N-representability conditions along a potential curve: starting from 6 electrons in 5 orbitals of difluoroacetylene

We compare three geometries.
A. Difluoroacetylene (C₂F₂, SMILES FC#CF, with its heavy atoms numbered from the left). Bond lengths in Å: C2–C3 1.20; C3–F4 1.28.
B. Difluoroacetylene, with its C3–F4 bond stretched from 1.28 to 1.45 Å. Bond lengths in Å: C2–C3 1.20.
C. Difluoroacetylene, with its C3–F4 bond stretched from 1.28 to 1.65 Å. Bond lengths in Å: C2–C3 1.20.

We keep 6 electrons in 5 atom-centred combinations of RHF/6-31G orbitals, and freeze the other 24. They are 1 = p(F4), 2 = sp(C3→F4), 3 = sp(F4→C3), 4 = p(C2), 5 = p(C3).

H = Σ h_pq E_pq + ½ Σ (pq|rs)(E_pq E_rs − δ_qr E_ps), where E_pq = a_p†a_q + b_p†b_q, and a and b annihilate up and down electrons. Our bounds are for this finite model, defined by these rounded integrals, with h_pq = h_qp, (pq|rs) = (qp|rs) = (rs|pq) and all others zero. Repulsion integrals under 4 were replaced by their mean field. All energies are in millihartree. H leaves out the nuclear repulsion and the frozen electrons' energy, which change with the geometry, so only the gaps can be compared between geometries. Each integral is given at A/B/C.
h11 = −3592/−3459/−3330, h22 = −2992/−2857/−2687, h33 = −4206/−3876/−3575, h44 = −1719/−1679/−1636, h55 = −2496/−2366/−2233, h12 = −11/−8/−5, h13 = 6/4/3, h14 = 5/5/2, h15 = −112/−68/−32, h23 = −588/−388/−222, h24 = −16/−22/−26, h25 = 15/27/36, h34 = 11/8/8, h35 = −48/−34/−24, h45 = −162/−167/−174
(11|11) = 931/921/917, (11|22) = 469/430/387, (11|33) = 911/882/856, (11|44) = 208/196/182, (11|55) = 356/326/294, (22|22) = 772/770/751, (22|33) = 583/520/451, (22|44) = 316/312/309, (22|55) = 615/606/593, (33|33) = 1203/1110/1021, (33|44) = 227/210/194, (33|55) = 413/369/326, (44|44) = 658/659/661, (44|55) = 356/354/353, (55|55) = 653/648/644
(12|12) = 7/5/0, (13|13) = 89/72/60, (23|23) = 17/14/11, (24|24) = 4/4/4, (25|25) = 79/74/69, (45|45) = 6/6/6
(11|14) = 9/7/5, (11|15) = −11/−11/−10, (11|23) = −16/−23/−26, (11|24) = −4/0/0, (11|25) = 4/0/0, (11|35) = 7/6/4, (11|45) = −7/−6/−4, (22|15) = 6/0/0, (22|23) = 42/29/15, (22|24) = −6/−6/−5, (22|25) = 8/6/5, (22|45) = −15/−14/−13, (33|14) = 8/6/5, (33|15) = −4/−6/−6, (33|23) = −4/−16/−24, (33|24) = −6/−5/−4, (33|25) = 6/5/0, (33|34) = 5/4/0, (33|35) = 11/7/5, (33|45) = −10/−8/−6, (44|14) = 4/0/0, (44|15) = −5/−5/−4, (44|24) = −5/−4/−5, (44|25) = 15/14/13, (44|45) = −6/−5/−5, (55|15) = −4/−5/−6, (55|23) = 18/10/0, (55|24) = 0/0/4, (55|25) = −14/−14/−14, (55|45) = −4/−4/0
(12|13) = 5/0/0, (12|25) = 12/9/6, (13|25) = 19/14/9, (15|23) = 5/4/0, (24|25) = −10/−9/−8

We want one set of conditions that bounds the energy E of the lowest singlet well at all three geometries. Which are needed where? The variational 2-RDM (two-electron reduced density matrix) lower bound, or bootstrap, is a semidefinite program. Its unknowns are the one- and two-body moments (expectation values), and it minimizes ⟨H⟩ under conditions that the true state meets. The moments that it finds, the minimizer, need not be those of any state. They can be taken real, and averaged over spin rotations. We start with the sum rules ⟨N⟩ = 6, ⟨E_pq N⟩ = 6⟨E_pq⟩ and ⟨S²⟩ = 0, and with ⟨O†O⟩ ≥ 0 for every O that removes two electrons (the P condition), adds two (Q) or moves one (G). At each step we try further conditions, going on to larger ones, up to a limit, if none gains much. We shortlist them by their results, and from that list keep the cheapest that lowers the largest gap at least three quarters as much as the best.

For orbital 1, say, α1 = a1†a1, β1 = b1†b1, α1′ = 1 − α1, n1 = E11, q1 = n1 − 1, S1 is its spin, and s1 projects on single occupation. Numbers are computed in floating point unless they are called proved. Proved bounds are rounded outwards. Unproved energies and gains can be off by 1 in their last digit, as we round them so that they add up. Working uses the printed numbers, an expectation value given without working uses the unrounded moments, and a 0 may be a small number rounded.

The upper bounds come from trial states. Their main configurations are given as the number of electrons in each orbital, with their weights rounded down.
At A, the lowest singlet eigenvector is at −12772.395, with 21111 33.0%, 20211 24.2%, 21120 8.2%, 21102 7.7%, 20202 6.1%, 20220 5.6%.
At B, the lowest singlet eigenvector is at −11837.246, with 21111 36.8%, 20211 22.3%, 21120 8.8%, 21102 8.8%, 20202 6.1%, 22011 5.4%.
At C, the lowest singlet eigenvector is at −10991.483, with 21111 42.0%, 20211 19.1%, 21102 10.0%, 21120 9.9%, 20202 5.5%, 22011 4.8%.

Step 1. P, Q and G leave gaps of 1.378, 1.903 and 2.559.

We look at A. We show a few of the moments, rounded, in units of 10⁻⁵. We mostly pick ones that differ a lot from the trial state's, or that a test below depends on.
moment | meaning | trial state | minimizer
S2·S3 | spin correlation of sp(C3→F4) and sp(F4→C3) | −38699 | −38872
S2·S4 | spin correlation of sp(C3→F4) and p(C2) | −1140 | −1953
S2·S5 | spin correlation of sp(C3→F4) and p(C3) | 1143 | 1980
S3·S4 | spin correlation of sp(F4→C3) and p(C2) | 1012 | 1823
S3·S5 | spin correlation of sp(F4→C3) and p(C3) | −1208 | −2021
E31² | a pair from p(F4) to sp(F4→C3) | −956 | −1335
E52² | a pair from sp(C3→F4) to p(C3) | −791 | −1129
Against the trial state, the minimizer changes the terms of H that move no electrons by −2.41. Among the others, it saves most on moving a pair from p(F4) to sp(F4→C3) (−0.34), then a pair from sp(C3→F4) to p(C3) (−0.27), then two electrons from p(F4) and p(C3) to sp(C3→F4) and sp(F4→C3) (−0.11).

To find the numbered tests, we scan thousands of simple inequalities at the minimizer, and pick a few that it breaks, favouring short ones with a large estimated gain.

Erdahl's T2 condition is ⟨O†O + OO†⟩ ≥ 0 for any sum O of products of a creator followed by two annihilators. The three-body terms cancel.
(1) This tests the amplitude for moving an electron from sp(C3→F4) to p(C2) with the T2 operators u = b2†a2a3, v = b4†a2a3 and w = b5†a3a5, writing (u,v) for ⟨u†v + vu†⟩.
(u,u) = ⟨α2β2′α3 + α2′β2α3′⟩ = ⟨β2 − α2β2 + α2α3 − β2α3⟩ = 34568 − 8589 + 120 − 26034 = 65
(v,v) = ⟨α2α3β4′ + α2′α3′β4⟩ = ⟨β4 + α2α3 − α2β4 − α3β4⟩ = 51318 + 120 − 18559 − 32868 = 11
(w,w) = ⟨α3α5β5′ + α3′α5′β5⟩ = ⟨β5 + α3α5 − α3β5 − α5β5⟩ = 51826 + 33794 − 35141 − 19111 = 31368
(u,v) = ⟨b4†b2 − b4†b2α2 − b4†b2α3⟩ = −233 − (−117) − (−77) = −39
(u,w) = ⟨a2†b5†b2a5⟩ = −1320
(v,w) = ⟨a5†b4†b5a2⟩ = −116
For O = 20u + 18v + w, (O,O) = 400(65) + 324(11) + 31368 + 720(−39) + 40(−1320) + 36(−116) = −24124, which is impossible. The trial state gives 29496.

We look at B. The unit is now 10⁻⁴.
moment | meaning | trial state | minimizer
S2·S3 | spin correlation of sp(C3→F4) and sp(F4→C3) | −4199 | −4222
S2·S5 | spin correlation of sp(C3→F4) and p(C3) | 165 | 276
S3·S4 | spin correlation of sp(F4→C3) and p(C2) | 153 | 262
E31² | a pair from p(F4) to sp(F4→C3) | −111 | −151
E52² | a pair from sp(C3→F4) to p(C3) | −77 | −123
Against the trial state, the minimizer changes the terms of H that move no electrons by −3.46. Among the others, it saves most on moving a pair from sp(C3→F4) to p(C3) (−0.34), then a pair from p(F4) to sp(F4→C3) (−0.28), then an electron from sp(C3→F4) to p(C2) (−0.15).

T1 is like T2, but for products of three annihilators.
(2) This tests the amplitude for moving two electrons from sp(C3→F4) and p(C2) to sp(F4→C3) and p(C3) with the T1 operators u = a2a3b5, v = b2a3a5 and w = a2b2a4.
(u,u) = ⟨α2α3β5 + α2′α3′β5′⟩ = ⟨1 − α2 − α3 − β5 + α2α3 + α2β5 + α3β5⟩ = 10
(v,v) = ⟨β2α3α5 + β2′α3′α5′⟩ = ⟨1 − β2 − α3 − α5 + β2α3 + β2α5 + α3α5⟩ = 2635
(w,w) = ⟨α2β2α4 + α2′β2′α4′⟩ = ⟨1 − α2 − β2 − α4 + α2β2 + α2α4 + β2α4⟩ = 2237
(u,v) = ⟨−a2†b5†b2a5⟩ = 184
(u,w) = ⟨−a3†b5†b2a4⟩ = −111
(v,w) = ⟨−a3†a5†a4a2⟩ = −2176
For O = 16u − 2v − w, (O,O) = 256(10) + 4(2635) + 2237 − 64(184) − 32(−111) + 4(−2176) = −1591, which is impossible. The trial state gives 2367.

We look at C.
moment | meaning | trial state | minimizer
S2·S3 | spin correlation of sp(C3→F4) and sp(F4→C3) | −4687 | −4717
S2·S5 | spin correlation of sp(C3→F4) and p(C3) | 248 | 394
S3·S4 | spin correlation of sp(F4→C3) and p(C2) | 237 | 383
E42 | an electron from sp(C3→F4) to p(C2) | 92 | 133
E52² | a pair from sp(C3→F4) to p(C3) | −71 | −133
Against the trial state, the minimizer changes the terms of H that move no electrons by −5.18. Among the others, it saves most on moving a pair from sp(C3→F4) to p(C3) (−0.43), then an electron from sp(C3→F4) to p(C2) (−0.37), then an electron from p(F4) to p(C3) (−0.20).

(3) This tests the amplitude for moving two electrons from sp(F4→C3) and p(C2) to sp(C3→F4) and p(C3) with the T1 operators u = a2a3b5, v = a2b3a5 and w = a3b3a4.
(u,u) = ⟨α2α3β5 + α2′α3′β5′⟩ = ⟨1 − α2 − α3 − β5 + α2α3 + α2β5 + α3β5⟩ = 20
(v,v) = ⟨α2β3α5 + α2′β3′α5′⟩ = ⟨1 − α2 − β3 − α5 + α2β3 + α2α5 + β3α5⟩ = 3427
(w,w) = ⟨α3β3α4 + α3′β3′α4′⟩ = ⟨1 − α3 − β3 − α4 + α3β3 + α3α4 + β3α4⟩ = 1737
(u,v) = ⟨−a3†b5†b3a5⟩ = −278
(u,w) = ⟨a2†b5†b3a4⟩ = −122
(v,w) = ⟨a2†a5†a4a3⟩ = 2078
For O = 20u + 3v − 2w, (O,O) = 400(20) + 9(3427) + 4(1737) + 120(−278) − 80(−122) − 12(2078) = −2745, which is impossible. The trial state gives 4698. Mixing in 2745/7443 ≈ 37% of the trial state would repair it, so alone it can close at most that much of the gap.

(4) This tests the amplitude for moving two electrons from sp(F4→C3) and p(C2) to sp(C3→F4) and p(C3) with the T2 operators u = b2†a2a3, v = b4†a2a5 and w = b5†a3a5.
(u,u) = ⟨α2β2′α3 + α2′β2α3′⟩ = ⟨β2 − α2β2 + α2α3 − β2α3⟩ = 3904 − 742 + 24 − 3169 = 17
(v,v) = ⟨α2β4′α5 + α2′β4α5′⟩ = ⟨β4 − α2β4 + α2α5 − β4α5⟩ = 4961 − 2118 + 2066 − 3421 = 1488
(w,w) = ⟨α3α5β5′ + α3′α5′β5⟩ = ⟨β5 + α3α5 − α3β5 − α5β5⟩ = 5126 + 3056 − 3334 − 1760 = 3088
(u,v) = ⟨−a5†b2†b4a3⟩ = 122
(u,w) = ⟨a2†b5†b2a5⟩ = −263
(v,w) = ⟨−a2†b5†b4a3⟩ = −1957
For O = 5u + v + w, (O,O) = 25(17) + 1488 + 3088 + 10(122) + 10(−263) + 2(−1957) = −323, which is impossible. The trial state gives 347. So alone it can close at most 323/670 ≈ 48% of the gap.

T2′ extends T2 by letting each of its two squares add its own single annihilators, on any of the same orbitals, to O. Three sets in braces give the orbitals for each of O's three factors. We can ask that a few orbitals have a positive reduced density matrix, with only the electron numbers and spins that the other orbitals can complete. Its higher moments are new unknowns, shared with any other condition on those orbitals.
A condition's cost is its number of Lagrange multipliers: one for an equation or inequality, and r(r + 1)/2 for each spin block with r rows, which makes 1000 for P, Q and G. Its gain is the rise in the bound when we add it and solve again.
To search for good orbitals for a type of condition, we estimate the gains of many choices at one geometry, solve with up to three of the most promising, and list the best at that geometry. Other candidates may just take the orbitals of a numbered test. In all we solve with 18 conditions, and list 11.
condition | cost | gain at A | gain at B | gain at C | largest gap
(4) alone | 1 | 0.000 | 0.000 | 0.108 | 2.451
(3) alone | 1 | 0.000 | 0.010 | 0.084 | 2.475
(1) with any coefficients | 6 | 0.024 | 0.051 | 0.058 | 2.501
(4) with any coefficients | 6 | 0.000 | 0.011 | 0.121 | 2.438
(3) with any coefficients | 6 | 0.013 | 0.032 | 0.092 | 2.467
density matrix of {1,2} | 15 | 0.000 | 0.000 | 0.000 | 2.559
T1 on {2}{2,3}{4,5} | 24 | 0.085 | 0.156 | 0.372 | 2.187
T2 on {2,4,5}†{3}{2,5} | 99 | 0.104 | 0.115 | 0.185 | 2.374
T2 on {2,3}†{4}{1,3,4,5} | 126 | 0.237 | 0.388 | 0.581 | 1.978
T2′ on {2,4,5}†{2,3}{2,3} | 216 | 0.066 | 0.165 | 0.410 | 2.149
T2′ on {2,3}†{4}{1,4,5} | 220 | 0.283 | 0.408 | 0.602 | 1.957
We keep T2 on {2,3}†{4}{1,3,4,5}, and the gaps become 1.141, 1.515 and 1.978.

Step 2. The largest gap is at C.
moment | meaning | trial state | minimizer
S2·S4 | spin correlation of sp(C3→F4) and p(C2) | −273 | −359
S3·S4 | spin correlation of sp(F4→C3) and p(C2) | 237 | 317
S3·S5 | spin correlation of sp(F4→C3) and p(C3) | −277 | −362
E42 | an electron from sp(C3→F4) to p(C2) | 92 | 175
E52² | a pair from sp(C3→F4) to p(C3) | −71 | −175

We solve with 10 conditions, and list 4.
condition | cost | gain at A | gain at B | gain at C | largest gap
density matrix of {2,3,5} | 91 | 0.611 | 0.877 | 1.239 | 0.739
T2 on {3,4,5}†{3}{2,3,4} | 141 | 0.027 | 0.046 | 0.056 | 1.922
T2 on {2,3,4,5}†{3}{2,5} | 172 | 0.030 | 0.033 | 0.096 | 1.882
density matrices of {2,3,4} and {2,3,5} | 182 | 0.658 | 0.930 | 1.284 | 0.694
We keep the density matrix of {2,3,5}, and the gaps become 0.530, 0.638 and 0.739.

Step 3. The largest gap is at C.
moment | meaning | trial state | minimizer
s4 | p(C2) singly occupied | 6761 | 6766
q2q4 | excess electrons in sp(C3→F4) times excess electrons in p(C2) | 172 | 213
q2q5 | excess electrons in sp(C3→F4) times excess electrons in p(C3) | −297 | −340
E52² | a pair from sp(C3→F4) to p(C3) | −71 | −136
E54n5 | an electron from p(C2) to p(C3), times electrons in p(C3) | 4759 | 4767

(5) This tests the amplitude for moving an electron from p(C2) to p(C3) with the T1 operators u = a4b4a5, v = a4a5b5 and w = a3a5b5.
(u,u) = ⟨α4β4α5 + α4′β4′α5′⟩ = ⟨1 − α4 − β4 − α5 + α4β4 + α4α5 + β4α5⟩ = 35
(v,v) = ⟨α4α5β5 + α4′α5′β5′⟩ = ⟨1 − α4 − α5 − β5 + α4α5 + α4β5 + α5β5⟩ = 72
(w,w) = ⟨α3α5β5 + α3′α5′β5′⟩ = ⟨1 − α3 − α5 − β5 + α3α5 + α3β5 + α5β5⟩ = 1810
(u,v) = ⟨b5†b4 − b5†b4α4 − b5†b4α5⟩ = −51
(u,w) = ⟨−a3†b5†b4a4⟩ = −68
(v,w) = ⟨−a4†a3 + a4†a3α5 + a4†a3β5⟩ = −19
For O = 19u + 13v + w, (O,O) = 361(35) + 169(72) + 1810 + 494(−51) + 38(−68) + 26(−19) = −1659, which is impossible. The trial state gives 1630. So alone it can close at most 1659/3289 ≈ 50% of the gap.

Braces limit O to some orbitals. Doublet or quartet limits O to that spin.
We solve with 14 conditions, and list 7.
condition | cost | gain at A | gain at B | gain at C | largest gap
(5) alone | 1 | 0.000 | 0.018 | 0.018 | 0.721
(5) for every choice of orbitals | 60 | 0.000 | 0.018 | 0.018 | 0.721
T2′ on {1,2} | 81 | 0.000 | 0.000 | 0.000 | 0.739
density matrix of {2,4,5} | 91 | 0.200 | 0.261 | 0.282 | 0.457
quartet T2 on {3,4,5}†{2,4,5}{3,4,5} | 171 | 0.086 | 0.111 | 0.128 | 0.611
T2 on {4,5}†{2,3}{4,5} | 172 | 0.000 | 0.000 | 0.014 | 0.725
density matrices of {2,4,5} and {3,4,5} | 182 | 0.212 | 0.282 | 0.302 | 0.437
We keep the density matrix of {2,4,5}, and the gaps become 0.330, 0.377 and 0.457.

Step 4. The largest gap is at C.
moment | meaning | trial state | minimizer
q2q4 | excess electrons in sp(C3→F4) times excess electrons in p(C2) | 172 | 195
q2q5 | excess electrons in sp(C3→F4) times excess electrons in p(C3) | −297 | −329
q3q5 | excess electrons in sp(F4→C3) times excess electrons in p(C3) | 272 | 298
E51 | an electron from p(F4) to p(C3) | 1256 | 1273
E52² | a pair from sp(C3→F4) to p(C3) | −71 | −95

We solve with 23 conditions, and list 12.
condition | cost | gain at A | gain at B | gain at C | largest gap
T2′ on {1,2} | 81 | 0.000 | 0.000 | 0.000 | 0.457
density matrix of {1,4,5} | 91 | 0.018 | 0.021 | 0.019 | 0.438
density matrix of {1,2,5} | 91 | 0.017 | 0.012 | 0.009 | 0.448
quartet T2 on {2,3,5}†{2,4,5}{3,4,5} | 171 | 0.014 | 0.019 | 0.022 | 0.435
density matrices of {1,2,3} and {1,4,5} | 182 | 0.028 | 0.029 | 0.022 | 0.435
T1 on {1,2,4,5} | 220 | 0.029 | 0.026 | 0.034 | 0.423
density matrices of {1,2,3}, {1,2,4} and {1,2,5} | 273 | 0.044 | 0.024 | 0.011 | 0.446
density matrices of {1,2,3}, {1,2,4}, {1,2,5} and {1,3,4} | 364 | 0.044 | 0.024 | 0.011 | 0.446
T2′ on {1,3,4}†{2,3}{3,5} | 541 | 0.000 | 0.003 | 0.009 | 0.448
all of T1 | 875 | 0.189 | 0.187 | 0.192 | 0.265
T2 on {2,3,5}†{2,4,5}{2,3,4,5} | 1206 | 0.014 | 0.019 | 0.023 | 0.434
T2′ on {1,2,3,4,5}†{2,3}{2,3,5} | 1395 | 0.041 | 0.072 | 0.101 | 0.356
We keep all of T1, and the gaps become 0.141, 0.190 and 0.265.

The non-parallelity error, the largest gap less the smallest, has gone from 1.181 to 0.124. For comparison, P, Q and G would leave 0.234, 0.330 and 0.467 with all of T1 at a cost of 875, or 0.003, 0.007 and 0.012 with all of T2′ at a cost of 10455.

For the conditions that we kept, the Lagrange multipliers write H as a constant plus terms with nonnegative expectation values (a sum-of-squares certificate, too long to print). Rounding them and the trial states, checking in exact arithmetic and rounding the result outwards proves −12772.537 ≤ E(A) ≤ −12772.394, −11837.437 ≤ E(B) ≤ −11837.246 and −10991.748 ≤ E(C) ≤ −10991.482.
Evaluating the certificate in the trial state shows where the remaining gap at C is, rounded so as to add up: 0.001 in P, 0.022 in Q, 0.172 in G, 0.016 in the density matrix of {2,3,5}, 0.011 in the density matrix of {2,4,5} and 0.043 in all of T1. The other condition has under 0.001.